A lower bound from overlapping impurity models for a 16-site piece of the square lattice in the attractive Hubbard model

The sites, with one orbital each, lie on a square grid:

 1   2       3   4   5
 6   7   8   9  10  11  12
13  14              15  16

The 20 nearest-neighbour bonds are 1–2, 3–4–5, 6–7–…–12, 13–14, 15–16, 1–6, 2–7, 3–9, 4–10, 5–11, 6–13, 7–14, 11–15 and 12–16. The Hamiltonian is H = −t Σ hᵢⱼ + U Σ nᵢ↑nᵢ↓, where hᵢⱼ = Σσ (c†ᵢσ cⱼσ + h.c.) hops along a bond. Here t = 1 and U = −3, so energies are in units of t.

We bound E₀, the lowest energy of this finite lattice model with 14 electrons, by writing H as small impurity models plus free electrons.

Bounds are rounded outwards (lower ones down, upper ones up, after a tiny safety margin that can shift even round values). Gaps and their percentages come from the printed numbers.

The one-electron levels are ±2.687, ±2.518, ±1.885, ±1.165, ±1, ±0.621, ±0.376 and 0 (twice), so 14 free electrons close a shell below a gap of 0.376. The best determinant found gives −31.520 and a matrix-product state of bond dimension 320 gives E₀ ≤ −32.673. The difference, 1.153, serves as the correlation energy.

Let P be the spin-summed density matrix of free electrons at a temperature τ. For τ = 0.7, the best of seven tried for single sites, the chemical potential is −0.32 and the occupations, each rounded from its full value, are 1.93, 1.92, 1.81, 1.54, 1.45, 1.21, 1.04, 0.77 (×2), 0.54, 0.41, 0.26, 0.21, 0.08 and 0.03 (×2). In P, site i is tied to just one other orbital, its bath fᵢ ∝ Σ Pᵢⱼcⱼ over j ≠ i. Since −3n↑n↓ = −1.5(n − 1)² − 1.5(n − 1), we take from H, for each site, the two-orbital piece −1.5(nᵢ − 1)² − vΣσ(c†ᵢσfᵢσ + h.c.) + a(nᵢ − 1) + b(Σσ f†ᵢσfᵢσ − 1), with fᵢ normalized. What remains has no interaction, and the lowest energies of all the parts add up to a lower bound, although the fᵢ overlap. A piece's lowest energy is taken over all electron numbers. Below, fᵢ is row i of 100P, rounded and without its smallest entries, for the first of the equivalent sites; v, a and b are tuned; and the slack is the piece's mean in the symmetry-averaged trial state less its bound.

sites | fᵢ ∝ | v | a | b | energy ≥ | slack
1, 13 | 47c₂ + 43c₆ − 12c₁₄ − 8c₈ + 5c₇ + 2c₁₃ | 0.59 | 0.2 | 0.21 | −2.1483 | 0.118
2, 14 | 47c₁ + 39c₇ − 12c₁₃ + 6c₆ − 4c₉ + 3c₈ | 0.49 | 0.16 | 0.11 | −1.9882 | 0.099
3 | 43c₄ + 42c₉ − 11c₁₁ + 6c₁₀ − 4c₇ + 3c₈ + 3c₁₆ + 2c₅ | 0.44 | 0.25 | 0.17 | −1.9201 | 0.105
4 | 44c₅ + 43c₃ + 35c₁₀ − 8c₈ − 6c₁₂ − 6c₁₅ + 5c₉ + 5c₁₁ − 2c₁₆ | 0.54 | 0.14 | 0.13 | −2.0651 | 0.168
5 | 44c₄ + 40c₁₁ − 11c₉ − 8c₁₆ + 6c₁₀ + 2c₃ − 2c₈ + 2c₁₂ + 2c₁₅ | 0.46 | 0.23 | 0.18 | −1.9416 | 0.097
6 | 43c₁ + 43c₁₃ + 31c₇ + 6c₂ + 6c₁₄ − 3c₉ | 0.49 | 0.18 | 0.15 | −1.9856 | 0.121
7 | 43c₈ + 39c₂ + 39c₁₄ + 31c₆ + 5c₁ + 5c₁₃ − 4c₃ + 3c₉ − 3c₁₀ | 0.59 | 0.16 | 0.14 | −2.1487 | 0.189
8 | 46c₉ + 43c₇ − 8c₁ − 8c₄ − 8c₁₃ + 3c₂ + 3c₃ + 3c₁₀ + 3c₁₄ − 2c₅ − 2c₁₁ | 0.49 | 0.18 | 0.1 | −1.9945 | 0.090
9 | 46c₈ + 42c₃ + 39c₁₀ − 11c₅ + 5c₄ − 4c₂ − 4c₁₄ − 3c₆ + 3c₇ − 2c₁₂ − 2c₁₅ | 0.68 | 0.16 | 0.15 | −2.3032 | 0.157
10 | 39c₉ + 37c₁₁ + 35c₄ − 7c₁₆ + 6c₃ + 6c₅ − 3c₇ + 3c₈ + 2c₁₂ + 2c₁₅ | 0.45 | 0.18 | 0.13 | −1.9264 | 0.135
11 | 40c₅ + 38c₁₂ + 38c₁₅ + 37c₁₀ − 11c₃ + 7c₁₆ + 5c₄ − 2c₈ | 0.6 | 0.08 | 0.07 | −2.1653 | 0.184
12, 15 | 46c₁₆ + 38c₁₁ + 8c₁₅ − 6c₄ + 2c₅ − 2c₉ + 2c₁₀ | 0.42 | 0.22 | 0.16 | −1.8840 | 0.066
16 | 46c₁₂ + 46c₁₅ − 8c₅ − 7c₁₀ + 7c₁₁ + 3c₃ − 2c₄ | 0.5 | 0.17 | 0.16 | −2.0002 | 0.139

The 16 pieces add up to at least −32.4917. H's one-body matrix less theirs has eigenvalues e = −1.604, −1.425, −0.978, −0.451, −0.337, −0.335 (twice), −0.334, −0.332, −0.330, −0.329, −0.312, −0.215, 0.251, 0.788 and 1.047, and the remainder is Σ e(n − 1) over those orbitals, plus (U/2)(14 − 16) = 3. With 14 electrons Σ e(n − 1) is at least −5.699, so E₀ ≥ 3 − 5.699 − 32.4917 = −35.1907. The 16 pieces' slacks add up to 1.951, which is 77% of the 2.5177 between this and the upper bound. The pieces take so much hopping that the gap at the Fermi level shrinks from 0.376 to almost nothing in the remainder.

With P unrounded, τ sets how far the baths reach. A piece can also be a bond with its baths (orthogonalized to it and each other), any one-body terms and tuned shares of U. Each bound is found and verified in about 0.3 s for sites and 1.7 s for bonds, and gaps are shares of the correlation energy.

τ | neighbours' share of Σ Pᵢⱼ², i ≠ j | E₀ ≥ from 16 sites | gap | E₀ ≥ from 20 bonds | gap
0.1 | 79% | −36.305 | 315% | −34.494 | 158%
0.2 | 84% | −35.819 | 273% | −34.285 | 140%
0.3 | 88% | −35.511 | 246% | −34.089 | 123%
0.5 | 93% | −35.223 | 221% | −33.805 | 98%
0.7 | 96% | −35.180 | 217% | −33.664 | 86%
1 | 98% | −35.340 | 231% | −33.617 | 82%
2 | 99.6% | −35.727 | 265% | −33.791 | 97%

Without baths, the bounds and gaps are −41.504 (766%) for sites, −38.948 (544%) for bonds, −36.626 (343%) for triples and −34.584 (166%) for connected sets of four. At best, −33.617 ≤ E₀ ≤ −32.673. At other U, the best of those temperatures give:

U | best determinant | E₀ ≤ | τ | E₀ ≥ from sites | gap | τ | E₀ ≥ from bonds | gap
−0.5 | −22.092 | −22.157 | 0.1 | −22.415 | 397% | 0.1 | −22.273 | 178%
−1 | −23.699 | −23.956 | 0.1 | −24.724 | 299% | 0.1 | −24.278 | 125%
−2 | −27.184 | −28.009 | 0.5 | −29.824 | 220% | 0.7 | −28.770 | 92%
−4 | −36.621 | −37.879 | 1 | −40.768 | 230% | 1 | −38.882 | 80%
−8 | −60.798 | −61.910 | 2 | −64.599 | 242% | 2 | −62.647 | 66%